Klein–Gordon levels of a spinless particle in a hollow Gaussian well, from both sides

In the continuum in two dimensions (ħ = c = 1, unit mass), (E − V)²ψ = (1 − ∇²)ψ with V = −0.1r²e^(−0.08r²). Bound the lowest positive E for m = 0, |m| = 1 and |m| = 2. Errors are relative to the binding energy 1 − E.

Bounds are rounded outwards (lower ones down, upper ones up). Errors come from the printed numbers.

In each sector, and for any φ(r), completing a square gives 1 − ∇² ≥ M = 1 + φ′ + (2|m| + 1)φ/r − φ². A solution needs (E − V)² ≥ M somewhere, and V ≤ 0, so E ≥ inf L with L = V + √M. From above, a trial energy E < 1 is at or above the level once ⟨(E − V)²⟩ ≥ 1 + ⟨p²⟩ in some state, so any reduced radial function u gives E ≤ ⟨V⟩ + √(1 + ⟨p²⟩ − ⟨V²⟩ + ⟨V⟩²). From a simple start, and with coefficients from convex optimization, each step adds the term that does best and can be rounded and proved in interval arithmetic, with near ties going to the shorter formula. A few of the others, picked by rank, are compared with it, using unrounded and uncertified optima. The tables give L at a few radii, the lower bound's error, and the time to round and prove it. Errors are measured from the middle of a validated node count's interval.

Take m = 0.
1. With φ = 0.1, M = 0.1/r + 0.99 and L ≥ 0.549, tightest at r ≈ 3.6.
2. Adding r e^(−0.5r) removes 52% of the error. That gain would be 70% as large with r/(4 + r²) and 10% with r/(25 + r²). With φ = 0.78 − 1.2r e^(−0.5r), M = 0.78/r + 0.3916 − 2.4e^(−0.5r) + 2.472r e^(−0.5r) − 1.44r²e^(−r) and L ≥ 0.619, tightest at r ≈ 3.3.
3. Adding r e^(−0.2r) removes 59% of the error. That gain would be 87% as large with r/(25 + r²) and 8.7% with r/(0.25 + r²). With φ = 0.5 − 1.45r e^(−0.5r) + 0.292r e^(−0.2r), M = 0.5/r + 0.75 + 0.584e^(−0.2r) − 0.3504r e^(−0.2r) − 0.085264r²e^(−0.4r) − 2.9e^(−0.5r) + 2.175r e^(−0.5r) + 0.8468r²e^(−0.7r) − 2.1025r²e^(−r) and L ≥ 0.658, tightest at r ≈ 0.72, 3.7 and 11.
4. Adding r/(1 + r²) removes 56% of the error. That gain would be 86% as large with r e^(−r) and 18% with r e^(−0.1r). With φ = 0.001 − 1.9r e^(−0.5r) + 0.57r e^(−0.2r) + 1.06r/(1 + r²), φ′ + φ/r = 0.001/r + 0.95(r − 4)e^(−0.5r) + 0.114(10 − r)e^(−0.2r) + 2.12/(1 + r²)² and L ≥ 0.673, tightest at r ≈ 3.6 and 8.9.
A node count gives 0.6845 < E < 0.6846.
step | L(0.9) | L(2.4) | L(3.6) | L(4.9) | L(7) | error | time
1 | 0.973 | 0.652 | 0.549 | 0.653 | 0.905 | 43% | 20 ms
2 | 0.744 | 0.651 | 0.623 | 0.712 | 0.846 | 21% | 70 ms
3 | 0.668 | 0.695 | 0.659 | 0.693 | 0.736 | 8.4% | 0.1 s
4 | 0.711 | 0.687 | 0.673 | 0.692 | 0.700 | 3.7% | 0.2 s
u = √r e^(−0.25r) has ⟨p²⟩ = 1/16 = 0.0625, ⟨V⟩ ≈ −0.2575 and ⟨V²⟩ ≈ 0.0911, so the root is about 1.0187 and E ≤ 0.762 (25%). u = r² e^(−0.644r) has ⟨p²⟩ = 0.103684, ⟨V⟩ ≈ −0.3353 and ⟨V²⟩ ≈ 0.1277, so the root is about 1.0433 and E ≤ 0.708 (7.4%).

Take |m| = 1.
1. With φ = 0.4, M = 1.2/r + 0.84 and L ≥ 0.62, tightest at r ≈ 3.8.
2. Adding r e^(−r) removes 37% of the error. That gain would be 90% as large with r/(1 + r²). With φ = 0.6 − 1.8r e^(−r), M = 1.8/r + 0.64 − 7.2e^(−r) + 3.96r e^(−r) − 3.24r²e^(−2r) and L ≥ 0.663, tightest at r ≈ 4.1.
3. Adding r e^(−2r) removes 46% of the error. That gain would be 97% as large with e^(−r). With φ = 0.7 − 3.7r e^(−r) + 10r e^(−2r), M = 2.1/r + 0.51 − 14.8e^(−r) + 8.88r e^(−r) + 40e^(−2r) − 34r e^(−2r) − 13.69r²e^(−2r) + 74r²e^(−3r) − 100r²e^(−4r) and L ≥ 0.697, tightest at r ≈ 1.6 and 4.3.
A node count gives 0.73677 < E < 0.73678.
step | L(2) | L(2.8) | L(4) | L(5.2) | L(7) | error | time
1 | 0.910 | 0.708 | 0.623 | 0.724 | 0.908 | 44% | 20 ms
2 | 0.893 | 0.775 | 0.665 | 0.717 | 0.860 | 28% | 70 ms
3 | 0.731 | 0.761 | 0.702 | 0.724 | 0.826 | 15% | 0.1 s
u = r^(3/2) e^(−0.44r) has ⟨p²⟩ = 0.1936, ⟨V⟩ ≈ −0.2957 and ⟨V²⟩ ≈ 0.1092, so the root is about 1.0825 and E ≤ 0.787 (19%). u = r^(3/2) e^(−0.0525r²) has ⟨p²⟩ = 0.21, ⟨V⟩ = −17640/50653 ≈ −0.34825 and ⟨V²⟩ = 1058400/7890481 ≈ 0.13414, so the root is about 1.09414 and E ≤ 0.7459 (3.5%).

Take |m| = 2.
1. With φ = 0.6, M = 3/r + 0.64 and L ≥ 0.733, tightest at r ≈ 4.1.
2. Adding r/(100 + r²) removes 44% of the error. That gain would be 85% as large with r e^(−0.1r). The constant drops out. With φ = 17r/(100 + r²), M = 1 + 102/(100 + r²) − 323r²/(100 + r²)² and L ≥ 0.776, tightest at r ≈ 4.2.
A node count gives 0.83076 < E < 0.83077.
step | L(2) | L(3.3) | L(4.4) | L(5.7) | L(8) | error | time
1 | 1.172 | 0.789 | 0.738 | 0.838 | 0.969 | 58% | 20 ms
2 | 1.074 | 0.823 | 0.778 | 0.841 | 0.886 | 32% | 50 ms
u = r^(5/2) e^(−0.58r) has ⟨p²⟩ = 0.3364, ⟨V⟩ ≈ −0.2831 and ⟨V²⟩ ≈ 0.1035, so the root is about 1.1459 and E ≤ 0.863 (19%). u = r^(5/2) e^(−0.0653r²) has ⟨p²⟩ = 0.3918, ⟨V⟩ ≈ −0.33972 and ⟨V²⟩ ≈ 0.12898, so the root is about 1.17398 and E ≤ 0.8343 (2.1%).